The total spin of the ground state of a Heisenberg magnet on a graph of six sites and 14 bonds

Site i has spin sᵢ and spin vector Sᵢ (ħ = 1). How large can the total spin of a ground state be, and how much does a larger spin cost?
  (a) H = S₁·S₂ + S₁·S₃ + S₁·S₄ + S₁·S₅ + S₂·S₃ + S₂·S₄ + S₂·S₅ + S₂·S₆ + S₃·S₄ + S₃·S₅ + S₃·S₆ + S₄·S₅ + S₄·S₆ + S₅·S₆, with all spins 1/2
  (b) H = S₁·S₂ + S₁·S₃ + S₁·S₄ + S₁·S₅ + S₂·S₃ + S₂·S₄ + S₂·S₅ + S₂·S₆ + S₃·S₄ + S₃·S₅ + S₃·S₆ + S₄·S₅ + S₄·S₆ + S₅·S₆, with all spins 1
  (c) H = 3S₁·S₂ + 3S₁·S₃ + 3S₁·S₄ + 3S₁·S₅ + 2S₂·S₃ + 2S₂·S₄ + 2S₂·S₅ + 3S₂·S₆ + 2S₃·S₄ + 2S₃·S₅ + 3S₃·S₆ + 2S₄·S₅ + 3S₄·S₆ + 3S₅·S₆, with spin 1 on sites 1 and 6; 1/2 on sites 2, 3, 4 and 5

Bounds are rounded outwards (lower ones down, upper ones up). Percentages come from the rounded numbers as printed.

(a) First take the state with
  S₁ + S₆ (spin 1) and S₂ + S₃ (spin 1) coupled to spin 0, with scalar product −2
  the singlet S₄·S₅ = −3/4
In a group of sites at its largest spin p, Sᵢ acts as sᵢ/p times the group's spin, and an inner bond gives sᵢsⱼ. A bond between separate factors of the state gives ⟨Sᵢᶻ⟩⟨Sⱼᶻ⟩. This gives ⟨H⟩ = −1/2 − 1/2 + 1/4 − 1/2 − 1/2 − 3/4 = −5/2 = −2.5.

Over all pairs of a group with total spin S, Σ Sᵢ·Sⱼ = [S(S+1) − Σ sᵢ(sᵢ+1)]/2. Two groups of sites whose spins add up to p and q have, at total spin S, a scalar product of at least [S(S+1) − p(p+1) − q(q+1)]/2. When a block's field μ equals one of its allowed values of S, S(S+1)/2 − μS is least there. A multiplet of spin 1 or more has a member with Σᵢ Sᵢᶻ ≥ 1. On it, write H as the sum of the left sides in
  (1/14)[S₂·(S₁ + S₆) − (3/2)(S₁ + S₂ + S₆)ᶻ] ≥ (1/14)[(15/4 − 3/4 − 2)/2 − 9/4] = −1/8
  (1/14)[S₃·(S₁ + S₆) − (3/2)(S₁ + S₃ + S₆)ᶻ] ≥ −1/8
  (1/14)[S₄·(S₁ + S₆) − (3/2)(S₁ + S₄ + S₆)ᶻ] ≥ −1/8
  (1/14)[S₅·(S₁ + S₆) − (3/2)(S₁ + S₅ + S₆)ᶻ] ≥ −1/8
  (3/7)[(S₁ + S₆)·(S₂ + S₄) − (S₁ + S₂ + S₄ + S₆)ᶻ] ≥ (3/7)[(2 − 2·2)/2 − 1] = −6/7
  (3/7)[(S₁ + S₆)·(S₃ + S₅) − (S₁ + S₃ + S₅ + S₆)ᶻ] ≥ −6/7
  (1/2)[S₁·S₂ + S₁·S₃ + S₁·S₄ + S₁·S₅ + S₂·S₃ + S₂·S₄ + S₂·S₅ + S₃·S₄ + S₃·S₅ + S₄·S₅ − (3/2)(S₁ + S₂ + S₃ + S₄ + S₅)ᶻ] ≥ (1/2)[(15/4 − 5·(3/4))/2 − 9/4] = −9/8
  (1/2)[S₂·S₃ + S₂·S₄ + S₂·S₅ + S₂·S₆ + S₃·S₄ + S₃·S₅ + S₃·S₆ + S₄·S₅ + S₄·S₆ + S₅·S₆ − (3/2)(S₂ + S₃ + S₄ + S₅ + S₆)ᶻ] ≥ −9/8
  (57/28)Σᵢ Sᵢᶻ ≥ 57/28
The shared terms add up: 1/14 + 3/7 + 1/2 = 1 for S₁·S₂, S₂·S₆, S₁·S₃, S₃·S₆, S₁·S₄, S₄·S₆, S₁·S₅, S₅·S₆; −(1/14)·(3/2) − 3/7 − (1/2)·(3/2) − (1/2)·(3/2) + 57/28 = 0 for S₂ᶻ, S₃ᶻ, S₄ᶻ, S₅ᶻ; −(1/14)·(3/2) − (1/14)·(3/2) − (1/14)·(3/2) − (1/14)·(3/2) − 3/7 − 3/7 − (1/2)·(3/2) + 57/28 = 0 for S₁ᶻ, S₆ᶻ; 1/2 + 1/2 = 1 for S₂·S₃, S₂·S₄, S₂·S₅, S₃·S₄, S₃·S₅, S₄·S₅. So its energy is at least −17/7 ≥ −2.4286.

Every ground state therefore has spin 0, and reaching spin 1 costs at least −17/7 + 5/2 = 1/14 ≥ 0.0714. Numerically (uncertified) the two energies are −2.500 and −1.500, so that is 7.1% of the true cost.

(b) First take the state with
  S₄ + S₅ (spin 2) and S₁ + S₆ (spin 2) coupled to spin 0, with scalar product −6
  the singlet S₂·S₃ = −2
This gives ⟨H⟩ = −3/2 − 3/2 − 2 + 1 − 3/2 − 3/2 = −7.

A multiplet of spin 3 or more has a member with Σᵢ Sᵢᶻ ≥ 3. On it, write H as the sum of the left sides in
  (1/2)[(S₁ + S₆)·(S₂ + S₄) − 3(S₁ + S₂ + S₄ + S₆)ᶻ] ≥ (1/2)[(12 − 2·6)/2 − 9] = −9/2
  (1/2)[(S₁ + S₆)·(S₃ + S₅) − 3(S₁ + S₃ + S₅ + S₆)ᶻ] ≥ −9/2
  (1/2)[S₁·S₂ + S₁·S₃ + S₁·S₄ + S₁·S₅ + S₂·S₃ + S₂·S₄ + S₂·S₅ + S₃·S₄ + S₃·S₅ + S₄·S₅ − 3(S₁ + S₂ + S₃ + S₄ + S₅)ᶻ] ≥ (1/2)[(12 − 5·2)/2 − 9] = −4
  (1/2)[S₂·S₃ + S₂·S₄ + S₂·S₅ + S₂·S₆ + S₃·S₄ + S₃·S₅ + S₃·S₆ + S₄·S₅ + S₄·S₆ + S₅·S₆ − 3(S₂ + S₃ + S₄ + S₅ + S₆)ᶻ] ≥ −4
  (9/2)Σᵢ Sᵢᶻ ≥ 27/2
Here 1/2 + 1/2 = 1 for S₁·S₂, S₁·S₄, S₂·S₆, S₄·S₆, S₁·S₃, S₁·S₅, S₃·S₆, S₅·S₆, S₂·S₃, S₂·S₄, S₂·S₅, S₃·S₄, S₃·S₅, S₄·S₅; −(1/2)·3 − (1/2)·3 − (1/2)·3 + 9/2 = 0 for S₁ᶻ, S₆ᶻ, S₂ᶻ, S₄ᶻ, S₃ᶻ, S₅ᶻ. So its energy is at least −7/2 = −3.5.

Every ground state therefore has spin at most 2, and reaching spin 3 costs at least −7/2 + 7 = 7/2 = 3.5. Numerically the two energies are −7.000 and −1.000, so that is 58% of the true cost.

(c) First take the state with
  S₂ + S₃ + S₄ + S₅ (spin 2) and S₁ + S₆ (spin 2) coupled to spin 0, with scalar product −6
This gives ⟨H⟩ = 3·(−3/4) + 3·(−3/4) + 3·(−3/4) + 3·(−3/4) + 2·(1/4) + 2·(1/4) + 2·(1/4) + 3·(−3/4) + 2·(1/4) + 2·(1/4) + 3·(−3/4) + 2·(1/4) + 3·(−3/4) + 3·(−3/4) = −15.

A multiplet of spin 1 or more has a member with Σᵢ Sᵢᶻ ≥ 1. On it, write H as the sum of the left sides in
  (2/3)[(S₁ + S₆)·(S₂ + S₃ + S₄) − (3/2)(S₁ + S₂ + S₃ + S₄ + S₆)ᶻ] ≥ (2/3)[(15/4 − 6 − 15/4)/2 − 9/4] = −7/2
  (2/3)[(S₁ + S₆)·(S₂ + S₃ + S₅) − (3/2)(S₁ + S₂ + S₃ + S₅ + S₆)ᶻ] ≥ −7/2
  (2/3)[(S₁ + S₆)·(S₂ + S₄ + S₅) − (3/2)(S₁ + S₂ + S₄ + S₅ + S₆)ᶻ] ≥ −7/2
  (2/3)[(S₁ + S₆)·(S₃ + S₄ + S₅) − (3/2)(S₁ + S₃ + S₄ + S₅ + S₆)ᶻ] ≥ −7/2
  S₁·S₂ + S₁·S₃ + S₁·S₄ + S₁·S₅ + S₂·S₃ + S₂·S₄ + S₂·S₅ + S₃·S₄ + S₃·S₅ + S₄·S₅ − (S₁ + S₂ + S₃ + S₄ + S₅)ᶻ ≥ (2 − 2 − 4·(3/4))/2 − 1 = −5/2
  S₂·S₃ + S₂·S₄ + S₂·S₅ + S₂·S₆ + S₃·S₄ + S₃·S₅ + S₃·S₆ + S₄·S₅ + S₄·S₆ + S₅·S₆ − (S₂ + S₃ + S₄ + S₅ + S₆)ᶻ ≥ (2 − 4·(3/4) − 2)/2 − 1 = −5/2
  5Σᵢ Sᵢᶻ ≥ 5
Here 2/3 + 2/3 + 2/3 + 1 = 3 for S₁·S₂, S₁·S₃, S₁·S₄, S₂·S₆, S₃·S₆, S₄·S₆, S₁·S₅, S₅·S₆; −(2/3)·(3/2) − (2/3)·(3/2) − (2/3)·(3/2) − (2/3)·(3/2) − 1 + 5 = 0 for S₁ᶻ, S₆ᶻ; −(2/3)·(3/2) − (2/3)·(3/2) − (2/3)·(3/2) − 1 − 1 + 5 = 0 for S₂ᶻ, S₃ᶻ, S₄ᶻ, S₅ᶻ; 1 + 1 = 2 for S₂·S₃, S₂·S₄, S₂·S₅, S₃·S₄, S₃·S₅, S₄·S₅. So its energy is at least −14.

Every ground state therefore has spin 0, and reaching spin 1 costs at least −14 + 15 = 1. Numerically the two energies are −15.000 and −12.000, so that is 33% of the true cost.